Spectral gap of a quantum graph with eleven vertices and 17 wires

The wires are AB, BE, CD, CI, DG, DH, EF, EK, FG, GH, HJ, IJ of length 1; AD, AG, AJ, BC, FI of length 3. The Hamiltonian is −d²/dx², with ψ continuous and outgoing slopes that add up to zero at each vertex, so λ₁ = 0. Bound the gap λ₂. Does deleting a wire raise it or lower it?

Bounds are rounded outwards (lower ones down, upper ones up). Percentages and ratios come from the printed bounds.

Cutting EK disconnects the graph, so rearrangement compares it only with an interval of the same length 27 (Nicaise): λ₂ ≥ π²/729 ≥ 0.0135.

From above, take ψ linear on each wire, with A = 2, B = 6, C = −3, D = −3, E = 8, F = 3, G = −1, H = −4, I = −4, J = −5, K = 10.

wire | ℓ | ∫ψ′² | ∫ψ | ∫ψ²
AB | 1 | 16 | 4 | 52/3
AD | 3 | 25/3 | −3/2 | 7
AG | 3 | 3 | 3/2 | 3
AJ | 3 | 49/3 | −9/2 | 19
BC | 3 | 27 | 9/2 | 27
BE | 1 | 4 | 7 | 148/3
CD | 1 | 0 | −3 | 9
CI | 1 | 1 | −7/2 | 37/3
DG | 1 | 4 | −2 | 13/3
DH | 1 | 1 | −7/2 | 37/3
EF | 1 | 25 | 11/2 | 97/3
EK | 1 | 4 | 9 | 244/3
FG | 1 | 16 | 1 | 7/3
FI | 3 | 49/3 | −3/2 | 13
GH | 1 | 9 | −5/2 | 7
HJ | 1 | 1 | −9/2 | 61/3
IJ | 1 | 1 | −9/2 | 61/3
all | 27 | 153 | 3/2 | 1012/3

With its mean removed, λ₂ ≤ 153/(1012/3 − (3/2)²/27) = 612/1349 ≤ 0.4537.

On all such functions, ∫ψ′² − 0.45∫ψ² has the diagonal (0.5, 1.583, 1.583, 2.433, 2.55, 1.583, 2.433, 2.55, 1.583, 1.583, 0.85) and the off-diagonals −1.075 for ℓ = 1 and −0.5583 for ℓ = 3. Of its pivots 0.500, −0.728, 2.01, 3.78, 2.91, 1.19, 2.49, 1.64, 0.802, 0.933, 0.0050, one is negative, so these functions' gap exceeds 0.45. The rest of a general ψ vanishes at the vertices, adds its energy without a cross term, and costs at least π²/9. By Cauchy–Schwarz, 1/λ₂ ≤ 1/0.45 + 9/π², so λ₂ ≥ 0.3190. Dividing the wires into equal elements, the same two arguments give:

length | nodes | lower | upper | width/upper | time
1 | 21 | 0.412 | 0.431 | 4.4% | 2 ms
1/2 | 48 | 0.4148 | 0.4193 | 1.1% | 4 ms
1/4 | 102 | 0.4154 | 0.4166 | 0.29% | 10 ms
1/8 | 210 | 0.41557 | 0.41585 | 0.067% | 40 ms

On a wire of length ℓ, a solution of energy k² is fixed by its end values, which allows an exact count. The number of levels below k² is Σ⌊kℓ/π⌋ plus the number of negative Gaussian pivots of the vertex matrix with diagonal Σ cot kℓ and off-diagonals −1/sin kℓ.

Here every kℓ is below π, so only the pivots count.

k | pivots, A to K | count
0.64468 | 0.190, −12.3, 2.37, 4.42, 3.81, 1.55, 3.22, 2.29, 0.390, 0.365, 0.00011 | 1
0.64469 | 0.190, −12.3, 2.37, 4.42, 3.81, 1.55, 3.21, 2.29, 0.389, 0.364, −6.4×10⁻⁵ | 2

The count alone gives 0.415612 ≤ λ₂ ≤ 0.415626, and its lower bound is 31 times the first one.

Deleting a wire removes both a connection and some length. The same count is repeated for each wire that lies on a loop.

deleted | trial ψ at its vertices | new λ₂ ≥ | new λ₂ ≤ | change of midpoint
BC | 6, −3 | 0.36315 | 0.36316 | −13%
AJ | 2, −5 | 0.35649 | 0.35650 | −14%
FI | 3, −4 | 0.37981 | 0.37982 | −8.6%
AD | 2, −3 | 0.39007 | 0.39008 | −6.1%
EF | 8, 3 | 0.22116 | 0.22117 | −47%
AB | 2, 6 | 0.20430 | 0.20431 | −51%
FG | 3, −1 | 0.23496 | 0.23497 | −43%
AG | 2, −1 | 0.40201 | 0.40203 | −3.3%
GH | −1, −4 | 0.38046 | 0.38047 | −8.5%
BE | 6, 8 | 0.22721 | 0.22722 | −45%
DG | −3, −1 | 0.39332 | 0.39333 | −5.4%
CI | −3, −4 | 0.31762 | 0.31763 | −24%
DH | −3, −4 | 0.41381 | 0.41382 | −0.43%
HJ | −4, −5 | 0.36609 | 0.36610 | −12%
IJ | −4, −5 | 0.29389 | 0.29390 | −29%
CD | −3, −3 | 0.30501 | 0.30502 | −27%

Among these, the largest fall is 51%, for AB.